Beyond T2 with three-electron density matrices: the methyl anion (CH₃⁻) with C–H1 at 1.7 Å, (8e, 7o)

The model geometry is C3v, with these bond lengths in Å: each C–H 1.14. Angle: H1–C–H2 100°. From there C–H1 is set to 1.7 Å, the pieces moving rigidly. H is the Coulomb Hamiltonian of 8 electrons in the 7 natural orbitals of a ¹A′ CASSCF/def2-SVP solution, with 1 inner orbital (1 a′) kept full. This finite model is defined by its integrals in double precision, and its lower bounds say nothing about the continuum.

Orbitals (Cs labels; main atomic weights):
1 (a′): on C; C 2s 65%, C 2p 26%
2 (a′): σ(C–H2, C–H3); C 2p 47%, H2/H3 1s 45%
3 (a″): σ(C–H2, C–H3); H2/H3 1s 51%, C 2p 49%
4 (a′): σ(C–H1); H1 1s 60%, C 2p 38%
5 (a′): σ*(C–H1); C 2p 58%, H1 1s 37%
6 (a″): σ*(C–H2, C–H3); C 2p 46%, H2/H3 1s 46%
7 (a′): σ*(C–H2, C–H3); H2/H3 1s 47%, C 2p 27%

The determinant Φ with occupations |2222000⟩ lies at −39.3907 hartree. E is H's lowest singlet eigenvalue, in millihartree (mEh) from there, and −E will be called the correlation energy. How much of the gap that the two-electron conditions leave do the four three-electron conditions close, and which of them matter?

Energy bounds are rounded outwards (lower ones down, upper ones up). The gaps and percentages that follow come from the printed numbers, except the last sentence's shares, which are rounded to add up to 100%.

⟨H⟩ is linear in the one- and two-electron density matrices (the moments), so its minimum under conditions that every state obeys is a lower bound, here certified in interval arithmetic. The minimizing moments are called the optimum. With annihilators a, occupations n = a†a and their total N, ⟨B†B⟩ ≥ 0 for any linear combination B of monomials aa (D), a†a† (Q) or a†a (G). For aaa (T1) or a†aa (T2), the three-electron terms cancel in ⟨B†B + BB†⟩ ≥ 0. The moments are spin-invariant, and obey the sum rules ⟨X(N − 8)⟩ = ⟨XS_z⟩ = 0 for X = 1 or a†a.

Full CI (260 ¹A′ functions) gives a state Ψ with the leading weights |2222000⟩ 0.935, |2220200⟩ 0.035, |2112011⟩ 0.0092, |2202020⟩ 0.0051, |2022002⟩ 0.0047, |2121101⟩ 0.0019. Ψ proves E ≤ −75.4553 and is numerically exact, so a lower bound's gap to that is its own slack. With two-electron moments alone:
conditions | E ≥ | gap | gap over −E | seconds
DQG | −82.87 | 7.4147 | 9.8% | 0.2
DQG+T1 | −78.28 | 2.8247 | 3.7% | 0.5
DQG+T1+T2 | −75.6480 | 0.1927 | 0.26% | 3.3

T1 and T2 each ask only that a sum of two squares be positive. With three-electron moments as further unknowns, each square can be held positive alone: ⟨B†B⟩ ≥ 0 for B of type aaa (D3) and a†a†a† (Q3), which add up to T1, and a†aa (E3) and a†a†a (F3), which add up to T2. The sum rules, now also with X = a†a†aa, tie the 56 electron triples to the 28 pairs. The unknowns grow from 365 to 3,903, and the new conditions are matrices of these sizes, by spatial symmetry.
operators | a′ | a″
D3, Q3, spin 1/2 | 60 | 52
D3, Q3, spin 3/2 | 15 | 20
E3, F3, spin 1/2 | 185 | 158
E3, F3, spin 3/2 | 75 | 72

Each line below adds some of them to DQG+T1+T2. An eigenvalue is the least value of a condition's mean square over B with coefficients of norm 1, and the last column has those below −10⁻⁵ of the conditions left out, at the optimum found. That optimum is uncertified. Its three-electron moments do not enter ⟨H⟩ and need not be unique, so one violated inequality can sometimes be mended at no cost, even where the whole condition cannot.
added | E ≥ | gap over −E | share of the DQG+T1+T2 gap closed | seconds | eigenvalues
D3 and Q3 | −75.6469 | 0.25% | 0.6% | 59 | E3 −0.0010, F3 −0.0010
E3 | −75.5189 | 0.084% | 67% | 56 | Q3 −0.00054, F3 −0.00071
F3 | −75.4866 | 0.041% | 84% | 63 | D3 −0.00014, Q3 −0.00001, E3 −0.00024
E3 and F3 | −75.4637 | 0.011% | 96% | 74 | –
all four | −75.4630 | 0.010% | 96% | 74 | –

With D3 and Q3, the optimum violates F3, for example on orbitals 2, 3 [σ(C–H2, C–H3)], 4 [σ(C–H1)] and 6, 7 [σ*(C–H2, C–H3)]. Take B₁ = a†₄↑a†₆↑a₃↓, B₂ = a†₄↑a†₇↑a₂↓, B₃ = a†₃↑a†₄↑a₆↓ and B₄ = a†₂↑a†₄↑a₇↓.
rounded mean of | Ψ | optimum
B₁†B₁ = n₃↓(1−n₄↑)(1−n₆↑) = n₃↓ − n₃↓n₄↑ − n₃↓n₆↑ + n₃↓n₄↑n₆↑ | 0.03663 | 0.03696
B₂†B₂ = n₂↓(1−n₄↑)(1−n₇↑) | 0.03654 | 0.03682
B₃†B₃ = (1−n₃↑)(1−n₄↑)n₆↓ | 0.00029 | 0.00021
B₄†B₄ = (1−n₂↑)(1−n₄↑)n₇↓ | 0.00028 | 0.00017
B₁†B₂ = −(1−n₄↑)a†₃↓a†₇↑a₆↑a₂↓ | 0.00035 | 0.00029
B₁†B₃ = (1−n₄↑)a†₃↑a†₃↓a₆↓a₆↑ | −0.00284 | −0.00274
B₁†B₄ = (1−n₄↑)a†₂↑a†₃↓a₇↓a₆↑ | −0.00139 | −0.00121
B₂†B₃ = (1−n₄↑)a†₂↓a†₃↑a₇↑a₆↓ | −0.00139 | −0.00132
B₂†B₄ = (1−n₄↑)a†₂↑a†₂↓a₇↓a₇↑ | −0.00282 | −0.00242
B₃†B₄ = −(1−n₄↑)a†₂↑a†₆↓a₇↓a₃↑ | 0.00021 | 0.00005
For B = B₁ + B₂ + 7B₃ + 7B₄, the last column gives ⟨B†B⟩ = 0.03696 + 0.03682 + 49×0.00021 + 49×0.00017 + 2×0.00029 − 14×0.00274 − 14×0.00121 − 14×0.00132 − 14×0.00242 + 98×0.00005 = −0.00978, against 0.00422 in Ψ. T2 lets this pass, because the optimum's ⟨BB†⟩ is about 90, which makes up for it. Imposing this 4×4 block alone gains next to nothing.

With E3, the optimum violates F3, for example on orbitals 1 [on C], 2, 3 [σ(C–H2, C–H3)] and 4 [σ(C–H1)]. Take B₁ = a†₂↑a†₃↑a₁↓ and B₂ = a†₁↑a†₄↑a₃↓.
rounded mean of | Ψ | optimum
B₁†B₁ = n₁↓(1−n₂↑)(1−n₃↑) = n₁↓ − n₁↓n₂↑ − n₁↓n₃↑ + n₁↓n₂↑n₃↑ | 0.00046 | 0.00049
B₂†B₂ = (1−n₁↑)n₃↓(1−n₄↑) | 0.00006 | 0.00000
B₁†B₂ = a†₁↓a₃↑a₂↑a†₁↑a†₄↑a₃↓ = −a†₁↑a†₁↓a†₄↑a₃↓a₃↑a₂↑ | 0.00000 | −0.00032
In the last column B₂ has a mean square of about zero, which by Cauchy–Schwarz leaves no room for such a cross term. For B = B₁ + 2B₂, ⟨B†B⟩ = 0.00049 + 4×0.00000 − 4×0.00032 = −0.00079, against 0.00070 in Ψ. T2 lets this pass, because the optimum's ⟨BB†⟩ is about 0.051, which makes up for it. Imposing this 2×2 block alone gains next to nothing.

With F3, the optimum violates E3, for example on orbitals 2, 3 [σ(C–H2, C–H3)], 5 [σ*(C–H1)] and 6, 7 [σ*(C–H2, C–H3)]. Take B₁ = a†₅↓a₃↑a₂↓, B₂ = a†₅↓a₃↓a₂↑, B₃ = a†₅↓a₇↓a₆↑ and B₄ = a†₅↓a₇↑a₆↓.
rounded mean of | Ψ | optimum
B₁†B₁ = n₂↓n₃↑(1−n₅↓) = n₂↓n₃↑ − n₂↓n₃↑n₅↓ | 0.941258 | 0.941192
B₂†B₂ = n₂↑n₃↓(1−n₅↓) | 0.941237 | 0.941170
B₃†B₃ = (1−n₅↓)n₆↑n₇↓ | 0.004565 | 0.004507
B₄†B₄ = (1−n₅↓)n₆↓n₇↑ | 0.004562 | 0.004501
B₁†B₂ = (1−n₅↓)a†₂↓a†₃↑a₃↓a₂↑ | −0.004119 | −0.004138
B₁†B₃ = (1−n₅↓)a†₂↓a†₃↑a₇↓a₆↑ | 0.052903 | 0.052950
B₁†B₄ = (1−n₅↓)a†₂↓a†₃↑a₇↑a₆↓ | −0.037200 | −0.037241
B₂†B₃ = (1−n₅↓)a†₂↑a†₃↓a₇↓a₆↑ | −0.037193 | −0.037233
B₂†B₄ = (1−n₅↓)a†₂↑a†₃↓a₇↑a₆↓ | 0.052914 | 0.052956
B₃†B₄ = (1−n₅↓)a†₆↑a†₇↓a₇↑a₆↓ | −0.004137 | −0.004080
For B = 2B₁ − 2B₂ − 20B₃ + 21B₄, the last column gives ⟨B†B⟩ = 4×0.941192 + 4×0.941170 + 400×0.004507 + 441×0.004501 + 8×0.004138 − 80×0.052950 − 84×0.037241 − 80×0.037233 − 84×0.052956 + 840×0.004080 = −0.013695, against 0.098598 in Ψ. T2 lets this pass, because the optimum's ⟨BB†⟩ is about 32, which makes up for it. Imposing this 4×4 block alone gains next to nothing.

The optima can be compared with Ψ. In this selection, n with no arrow counts both spins, and S is an orbital's spin.
rounded mean of | Ψ | all four | DQG+T1+T2 | DQG
n₁ | 1.994 | 1.994 | 1.994 | 1.986
n₂ | 1.976 | 1.976 | 1.976 | 1.972
n₃ | 1.974 | 1.973 | 1.973 | 1.970
n₄ | 1.923 | 1.923 | 1.923 | 1.919
n₅ | 0.081 | 0.081 | 0.081 | 0.092
n₆ | 0.026 | 0.026 | 0.027 | 0.031
n₇ | 0.026 | 0.026 | 0.026 | 0.029
a†₅↑a†₅↓a₄↓a₄↑ | −0.186 | −0.186 | −0.186 | −0.190
a†₆↑a†₆↓a₃↓a₃↑ | −0.073 | −0.073 | −0.074 | −0.078
a†₇↑a†₇↓a₂↓a₂↑ | −0.070 | −0.070 | −0.071 | −0.077
S₆·S₇ | −0.006 | −0.006 | −0.007 | −0.006

So −75.4630 ≤ E ≤ −75.4553. The three-electron conditions divide the gap by about 0.1927/0.0077 = 25, for 22 times the run time. What is left is the sum of the certificate's squares in Ψ. In the one found, before rounding, F3 holds 50%, E3 holds 44% and Q3 holds 6%.